Weighted clusters for the spin-1/2 XXZ model on the diamond-decorated Union Jack lattice, J = (1, 1, 1, 1, 1), Δ = 2

Spins 1/2 sit on the infinite Union Jack lattice with every bond replaced by a bonded pair of sites, each joined to both its ends. Its 2D cell has 14 sites (A, B, C1 to C4, D1 to D8), and C1(0,1) is C1 shifted by (0,1) cells. Each cell's 30 bonds form five symmetry classes:
class 1, J₁ = 1: A–C1, A–C1(0,1), A–C2, A–C2(1,0), A–C3, A–C3(1,0), A–C4, A–C4(0,1) (making a connected net)
class 2, J₂ = 1: C1–C4, C2–C3 (making dimers)
class 3, J₃ = 1: A–D1, A–D2, A–D3, A–D4, A–D5, A–D6(1,1), A–D7(1,1), A–D8 (making eight-arm stars)
class 4, J₄ = 1: B–D1(0,−1), B–D2(0,−1), B–D3(−1,0), B–D4(−1,0), B–D5, B–D6, B–D7, B–D8 (making eight-arm stars)
class 5, J₅ = 1: D1–D2, D3–D4, D5–D8, D6–D7 (making dimers)
H = Σ J (SˣᵢSˣⱼ + SʸᵢSʸⱼ + Δ SᶻᵢSᶻⱼ) counts each bond once, with Δ = 2 and ħ = 1. Bound the ground-state energy per site, e.

Bounds are rounded outwards (lower ones down, upper ones up). Gaps and percentages come from the printed numbers.

Let t₁, t₂, t₃, t₄, t₅ be the means of ⟨SˣSˣ + SʸSʸ⟩ over each class and z₁, z₂, z₃, z₄, z₅ those of ⟨SᶻSᶻ⟩ over each class. Then e = (4/7)t₁ + (1/7)t₂ + (4/7)t₃ + (4/7)t₄ + (2/7)t₅ + (8/7)z₁ + (2/7)z₂ + (8/7)z₃ + (8/7)z₄ + (4/7)z₅. One bond splits by its total Sᶻ, with levels −1, 0, 0.5. Term by term, e ≥ −(15/7) × 1 > −2.1429.

Any state bounds e from above. These repeat a unit along the given cell vectors, perhaps with commuting or disjoint gates on top, so that interval arithmetic can evaluate them on the infinite lattice.
optimized unit | repeated by | e ≤
14 unentangled spins | (1,0) (0,1) | −0.6428
14 spins with 30 commuting gates exp(−iθSᶻSᶻ), one a bond, in local axes | (1,0) (0,1) | −0.6792
one 14-site cluster | (1,0) (0,1) | −0.6636
one 14-site cluster joined by two 4-site gates | (1,0) (0,1) | −0.6740

For Anderson's cluster bound, spread one cell's total couplings, 8 for t₁, 2 for t₂, 8 for t₃, 8 for t₄, 4 for t₅, 16 for z₁, 4 for z₂, 16 for z₃, 16 for z₄ and 8 for z₅, over the matching terms in a cluster, to make an operator W. Averaged over its symmetry copies, ⟨W⟩ = 14e in the ground state, so e ≥ λ/14 for its lowest eigenvalue λ. The weights can be tuned, and other terms added with weights that cancel over equivalent places, since neither changes that average. These are five of 32 clusters tried with tuned weights, each the best trade-off of bound and simplicity in its size range, except IV, picked as a weaker contrast:
I, a hexagon with two of its 31 neighbours: A, C1, A(0,−1), D1(0,−1), B, D5, D2(0,−1), C4
II, a triangle with three of its seven neighbours and four further sites: D1, D2, B(0,1), A, D3(−1,1), D4(−1,1), C1, C4, C2(1,0), C3(1,0)
III, a triangle with seven of its 15 neighbours and two further sites: A, D1, D2, B(0,1), D3, D4, D3(−1,1), D4(−1,1), C1, C4, C2(1,0), C3(1,0)
IV, a triangle with three of its seven neighbours and six further sites: D1, D2, B(0,1), A, D3(−1,1), D4(−1,1), C2, C3, C1(0,1), C4(0,1), A(−1,0), A(0,1)
V, a triangle with three of its seven neighbours and seven further sites: D1, D2, B(0,1), A, D3(−1,1), D4(−1,1), A(−1,1), D3, D4, C1, C4, C2(1,0), C3(1,0)

The table has certified lower bounds on e, with the number of free weights in brackets. The gap is from a row's best bound to the best trial state's energy, relative to that energy's magnitude, 0.6792.
cluster | sites | bonds by class | equal weights | tuned weights | added pair terms | gap | seconds
I | 8 | 4+1+3+3+1 | −0.8493 | −0.7808 (14) | −0.7750 (30) | 14% | 0.4
II | 10 | 4+2+2+4+2 | −0.8161 | −0.7432 (4) | none free | 9.4% | 0.6
III | 12 | 4+2+4+4+3 | −0.7264 | −0.7211 (8) | none free | 6.2% | 1
IV | 12 | 8+2+2+4+2 | −0.8655 | −0.7419 (6) | −0.7381 (10) | 8.7% | 2
V | 13 | 4+2+6+4+3 | −0.7956 | −0.7211 (10) | −0.7210 (14) | 6.2% | 3
On V, tuned weights close 64% of the gap from −0.7956 and added pair terms 0.086%.

Number the sites of III from 1 to 12. Each row's terms share its weight evenly.
for | terms | equal weight | mean in a ground state of that W | tuned weight
t₁ | 1–9, 1–10, 1–11, 1–12 | 8 | −0.095 | 8
t₂ | 9–10, 11–12 | 2 | 0.010 | 2
t₃ | 1–2, 1–3 | 4 | −0.084 | 4.5
t₃ | 1–5, 1–6 | 4 | 0.000 | 3.5
t₄ | 2–4, 3–4 | 4 | −0.120 | 5.2
t₄ | 4–7, 4–8 | 4 | −0.156 | 2.8
t₅ | 2–3 | 4/3 | 0.022 | 3.6
t₅ | 5–6 | 4/3 | −0.500 | 0.2
t₅ | 7–8 | 4/3 | 0.027 | 0.2
z₁ | 1–9, 1–10, 1–11, 1–12 | 16 | −0.228 | 16
z₂ | 9–10, 11–12 | 4 | 0.240 | 4
z₃ | 1–2, 1–3 | 8 | −0.221 | 8.7
z₃ | 1–5, 1–6 | 8 | 0.000 | 7.3
z₄ | 2–4, 3–4 | 8 | −0.213 | 8.7
z₄ | 4–7, 4–8 | 8 | −0.221 | 7.3
z₅ | 2–3 | 8/3 | 0.228 | 1.3
z₅ | 5–6 | 8/3 | −0.250 | 3.4
z₅ | 7–8 | 8/3 | 0.223 | 3.3
Equal weights let z₅ be −0.250 on 5–6 but 0.228 on the equivalent 2–3. Tuning gives these two terms the weights 3.4 and 1.3, and both means become 0.228 in a mixture of the tuned W's lowest states. For total Sᶻ = 1, 2, 3, 4, 5, W's lowest levels are −9.6775, −10.0722, −10.0960, −10.0951, −1.5948, and no other sector goes below the least of them. With these rounded weights, interval Cholesky factorization proves W ≥ −10.0960, so e ≥ −0.7212. The table's −0.7211 comes from a separate certificate, with the weights tuned to seven decimals.

The best lower bound is the table's entry for V with added pair terms, whose certificate isn't printed. So −0.7210 ≤ e ≤ −0.6792, which is 0.0364 to 0.0782 below the unentangled state's −0.6428.
uncertified mean | optimum of cluster V | best trial state | difference × coefficient in e
t₁ | −0.0708 | −0.0312 | 0.0226
t₂ | 0.0056 | 0.0020 | −0.0005
t₃ | −0.0652 | −0.0310 | 0.0195
t₄ | −0.1282 | −0.0617 | 0.0380
t₅ | 0.0215 | 0.0050 | −0.0047
z₁ | −0.2332 | −0.2421 | −0.0102
z₂ | 0.2444 | 0.2480 | 0.0010
z₃ | −0.2252 | −0.2406 | −0.0176
z₄ | −0.2217 | −0.2357 | −0.0160
z₅ | 0.2284 | 0.2450 | 0.0095
The last column adds up to 0.0416, which differs from cluster V's gap of 0.0418 owing to rounding.

Retuning cluster III, without added terms, at other values of Δ gives these bounds, beside some of its uncertified means:
Δ | e ≥ | z₁ | z₂ | z₃ | z₄ | z₅
0.5 | −0.4134 | −0.04 | 0.01 | −0.03 | −0.08 | 0.02
1 | −0.4643 | 0.00 | −0.25 | −0.08 | −0.08 | −0.08
1.5 | −0.5812 | −0.22 | 0.24 | −0.21 | −0.21 | 0.22
2.5 | −0.8681 | −0.24 | 0.25 | −0.23 | −0.23 | 0.23
3 | −1.0192 | −0.24 | 0.25 | −0.24 | −0.24 | 0.24
4 | −1.3279 | −0.25 | 0.25 | −0.24 | −0.24 | 0.24
Used as a trial state at another Δ, the original ground state has energy e + ((4/7)z₁ + (1/7)z₂ + (4/7)z₃ + (4/7)z₄ + (2/7)z₅)(Δ − 2), which can't be below that row's bound. Since e ≤ −0.6792, Δ = 4 gives (4/7)z₁ + (1/7)z₂ + (4/7)z₃ + (4/7)z₄ + (2/7)z₅ ≥ (−1.3279 + 0.6792)/2 ≥ −0.325 and Δ = 1 gives (4/7)z₁ + (1/7)z₂ + (4/7)z₃ + (4/7)z₄ + (2/7)z₅ ≤ (−0.4643 + 0.6792)/(−1) ≤ −0.214.